A four-state model of the dipole moment μ_z of HOO⁻, bounded by hand

HOO⁻ lies in the yz plane, with z pointing from O to O′ and H on the +y side. It has O–H = 0.97 Å, O–O′ = 1.52 Å and ∠HOO′ = 98°. Take the Coulomb Hamiltonian Ĥ of 14 electrons (4 more are frozen) in 9 orbitals: 3a′² 4a′² 5a′² 1a″² 6a′² 7a′² 2a″² of Hartree–Fock (RHF) in aug-cc-pVDZ, and the 2 virtual combinations closest to the STO-3G space. A is the dipole moment μ_z, Σqz over all charges q, about the centre of nuclear charge (in D).

Keep only the RHF determinant Φ and the normalized parts 6a′² → 8a′² of ĤΦ, 6a′ → 8a′ of AΦ and 5a′² → 9a′² of ĤΦ. In that order, rounding defines a finite model. With rows separated by semicolons, the energy above Φ's, in 0.01 Eh, is
H = [0, 18, 0, 13; 18, 108, −13, 0; 0, −13, 66, 0; 13, 0, 0, 169],
and A = −1.821 + 0.1B, with
B = [0, 0, 45, 0; 0, −36, 45, 0; 45, 45, −18, 0; 0, 0, 0, 25].
Enclose ⟨B⟩ in the lowest eigenvector ψ of H, whose eigenvalue is E₀. Bounds are rounded outwards.

The bounds on s² and 2sΔ, and the second proof's energy U, are rounded up before they are used. Widths and the percentage come from the printed numbers.

Without its first row and column, H has Gershgorin discs that start at 108 − 13 = 95, 66 − 13 = 53 and 169. By interlacing, its second eigenvalue is at least β = 53. The discs of B give −108 ≤ B ≤ 72. A trial vector with mean energy U and variance σ² is within an angle of ψ whose sine s obeys s² ≤ σ²/(σ² + (β − U)²). If B has mean b and variance Δ² in it, splitting ψ along and across it gives b − 2sΔ − s²(b + 108) ≤ ⟨B⟩ ≤ b + 2sΔ + s²(72 − b).

Φ itself has U = b = 0, σ² = 18² + 13² = 493 and Δ² = 45² = 2025. So s² ≤ 493/(493 + 53²) ≈ 0.150, 2sΔ ≤ 34.9, and ⟨B⟩ lies in [−52, 46].

First-order perturbation theory gives (1, −18/108, 0/66, −13/169), and 20 times that rounds to v = (20, −3, 0, −2). Then v·v = 413, Hv = (−80, 36, 39, −78) and Bv = (0, 108, 765, −50), so U = −1552/413 ≈ −3.7579, σ² = 15301/413 − U² ≈ 22.927, b = −224/413 ≈ −0.542 and Δ² = 599389/413 − b² ≈ 1451. So s² ≤ 22.927/(22.927 + 56.758²) ≈ 0.00707, 2sΔ ≤ 6.41, and ⟨B⟩ lies in [−8, 7].

Correcting each entry but the first by its residual over H_ii − U gives (20, −3 − 24.7/111.8, −39/69.8, −2 + 85.5/172.8), and 5 times that rounds to v = (100, −16, −3, −8). Then v·v = 10329, Hv = (−392, 111, 10, −52) and Bv = (−135, 441, 3834, −200), so U = −40590/10329 ≈ −3.929712, σ² = 168789/10329 − U² ≈ 0.89863, b = −30458/10329 ≈ −2.949 and Δ² = 14952262/10329 − b² ≈ 1439. So s² ≤ 0.89863/(0.89863 + 56.93²) ≈ 0.000278, 2sΔ ≤ 1.27, and ⟨B⟩ lies in [−4.3, −1.6].

A second proof needs no gap. If H + λB − L is positive, its mean in ψ gives λ⟨B⟩ ≥ L − E₀ ≥ L − U, with U = −3.9297 from the last v. Each L is just under the lowest eigenvalue of H + λB, found numerically, at the best of 12 round λ of each sign. For λ = 0.02 and L = −4.005 that matrix is [4.005, 18, 0.9, 13; 18, 111.285, −12.1, 0; 0.9, −12.1, 69.645, 0; 13, 0, 0, 173.505]. Eliminating from the last row up, exactly but shown rounded, leaves [3.03096, 18, 0.9; 18, 111.285, −12.1; 0.9, −12.1, 69.645], then [3.01933, 18.15636; 18.15636, 109.18277], and finally 3.01933 − 18.15636²/109.18277 ≈ 5×10⁻⁵. All pivots are positive, so ⟨B⟩ ≥ (−4.005 + 3.9297)/0.02 = −3.765.

For λ = −0.02 and L = −3.8833 that matrix is [3.8833, 18, −0.9, 13; 18, 112.6033, −13.9, 0; −0.9, −13.9, 70.2433, 0; 13, 0, 0, 172.3833]. Eliminating from the last row up, exactly but shown rounded, leaves [2.90293, 18, −0.9; 18, 112.6033, −13.9; −0.9, −13.9, 70.2433], then [2.8914, 17.8219; 17.8219, 109.85272], and finally 2.8914 − 17.8219²/109.85272 ≈ 7×10⁻⁵. All pivots are positive, so ⟨B⟩ ≤ (−3.8833 + 3.9297)/(−0.02) = −2.32.

The second proof's interval is 1.9 times narrower than the first proof's best. Together they put ⟨B⟩ in [−3.765, −2.32], and this model's ⟨A⟩ in [−2.1975, −2.053] D. Diagonalization (uncertified) gives E₀ = −3.9356, a second eigenvalue of 62.6 against β = 53, and ⟨B⟩ = −3.043, of whose size the width is 47%. With all ¹A′ states of these orbitals, ⟨A⟩ would be −2.08; the bounds cover neither the truncation nor the rounding.